Rotational levels of ²⁷Al¹¹B up to J = 80

For the ³Σ⁻ state of ²⁷Al¹¹B, with electron spin ignored, let ρ = r/(2.045 Å) > 0 be the scaled bond length and z = 1 − 1/ρ. At rotational quantum number J, in cm⁻¹,

H_J = 0.5155(−d²/dρ² + J(J + 1)/ρ²) + V, V = 167800z² − 175000z³ − 201000z⁴ − 92000z⁵ + 2200000z⁶.

The constant B = 0.5155 belongs to the reduced mass 7.8189 u. V was fitted to B3LYP/def2-TZVPP energies from 1.76 to 2.58 Å (rms error 3 cm⁻¹ about its unrounded minimum) and made to keep a single well outside that range; the rounded numbers define H_J.

Bound the lowest eigenvalue E(J) for J ≤ 80, and the rotational constant B₀ = 0.5155⟨1/ρ²⟩ of the J = 0 state. All claims are about this model, not about experiment.

Bounds, including the coefficients of linear ones, the range of B₀'s percentage change and any figure marked "at least", are rounded outwards (lower ones down, upper ones up). Gaps and percentages come from the printed numbers.

By Sturm's theorem V ≥ 111070(z − 0.00035)² − 0.05 for all z < 1. The right side is Kratzer's potential, 111070/ρ² − 222062.3/ρ + 110992.2. Its 1/ρ² term joins the centrifugal one, leaving a Coulomb problem at any J. With g = 111070/0.5155 = 215460.718 and n = ½ + √(g + (J + ½)²),

E(J) ≥ 111070·0.99965²·(1 − g/n²) − 0.05.

At J = 0, n = 464.677733 and E ≥ 238.8; at J = 80, n = 471.606111 and E ≥ 3469.0. The curve 109900(z + 0.001)² − 1, also under V and with its own g = 213191.077, gives a lower bound β on the next level when n is raised by 1.

Trial functions ρ^p exp(−bρ) have rational moments. For J = 0 take p = 568.8 and b = 567, so that (1137.6 − k)⟨zᵏ⁺¹⟩ = (3.6 − 2k)⟨zᵏ⟩ + k⟨zᵏ⁻¹⟩ and ⟨z⟩ = 0.00316, ⟨z²⟩ = 0.000884272, ⟨z³⟩ = 5.26×10⁻⁶, ⟨z⁴⟩ = 2.33×10⁻⁶, ⟨z⁵⟩ = 9.54×10⁻⁹ and ⟨z⁶⟩ = 1.02×10⁻⁸. The kinetic energy is 0.5155·567²/1136.6 = 145.810 and ⟨V⟩ = 148.381 − 0.921 − 0.468 − 0.001 + 0.022. The sum ε, rounded up below, is an upper bound, and with the variance σ² Temple's lower bound is ε − σ²/(β − ε).

J | Kratzer's bound | p | b | ε | σ² | β | Temple's bound
0 | 238.8 | 568.8 | 567 | 292.83 | 125 | 711.1 | 292.52
20 | 454.0 | 567.5 | 565 | 507.89 | 127 | 925.5 | 507.58
40 | 1074.5 | 564.65 | 560 | 1129.41 | 131 | 1543.6 | 1129.08
60 | 2086.7 | 561.2 | 553 | 2148.04 | 133 | 2551.8 | 2147.70
80 | 3469.0 | 555 | 542 | 3548.29 | 140 | 3928.3 | 3547.92

At J = 80 the gap between the bounds, relative to the rotational energy 3255, is 2.4% with Kratzer's curve (200 ms) and 0.011% with Temple's (60 ms, given β). Mixing in the powers ρ^(p−2) to ρ^(p+2) gives [3548.20313, 3548.20344], or 9.5×10⁻⁶% (3 ms, given β, p and b), and with ρ^(p−4) to ρ^(p+4) the gap is 3.1×10⁻⁸% (5 ms). Those nine functions give 292.751867 ≤ E(0) ≤ 292.751868, 507.812706 ≤ E(20) ≤ 507.812707, 1129.327178 ≤ E(40) ≤ 1129.327180, 2147.959409 ≤ E(60) ≤ 2147.959410 and 3548.203398 ≤ E(80) ≤ 3548.203399.

H_J is linear in λ = J(J + 1), so E is a minimum of linear functions and concave in λ. It lies above the chord from λ = 0 to 6480, and below the line given by the J = 0 trial function, whose ⟨1/ρ²⟩ is 1134²/(1137.6·1136.6). For all 81 values of J at once,

292.751 + 0.502384λ ≤ E(J) ≤ 292.83 + 0.512694λ.

At J = 40 (λ = 1640) this reads 1116.66076 ≤ E ≤ 1133.64816. The chord loses 13 there, against 55 for Kratzer's curve.

B₀ is the slope at λ = 0, so it lies between the slopes of the chords on either side. The operator is just as well defined for the unphysical λ = ±¼. Thirteen functions give E ≥ 292.623687816 at λ = −¼, E ≤ 292.751867459 at 0 and E ≥ 292.880046900 at ¼, so 0.51271776 ≤ B₀ ≤ 0.51271858. Zero-point motion thus changes the rotational constant of ²⁷Al¹¹B by −0.5398% to −0.5395%. Dunham's first-order estimate, with ω = 2√(0.5155·167800) and a₁ = −175000/167800 − 2, is B + 3B²(1 + a₁)/ω = 0.5127312, too high by at least 1.2×10⁻⁵.

Concavity also makes the rigid rotor E(0) + B₀λ an upper bound. Its certified excess, beside the usual centrifugal estimate (0.5155²/167800)λ², is:

J | excess | estimate
20 | [0.28061, 0.28097] | 0.27936
40 | [4.2818, 4.2832] | 4.2594
60 | [21.3394, 21.3425] | 21.214
80 | [66.9595, 66.9649] | 66.499

At J = 80 the estimate is too low by at least 0.46.

Gaps and ratios use the printed bounds unless stated. Intermediate decimals and uncertified values are each rounded from full precision.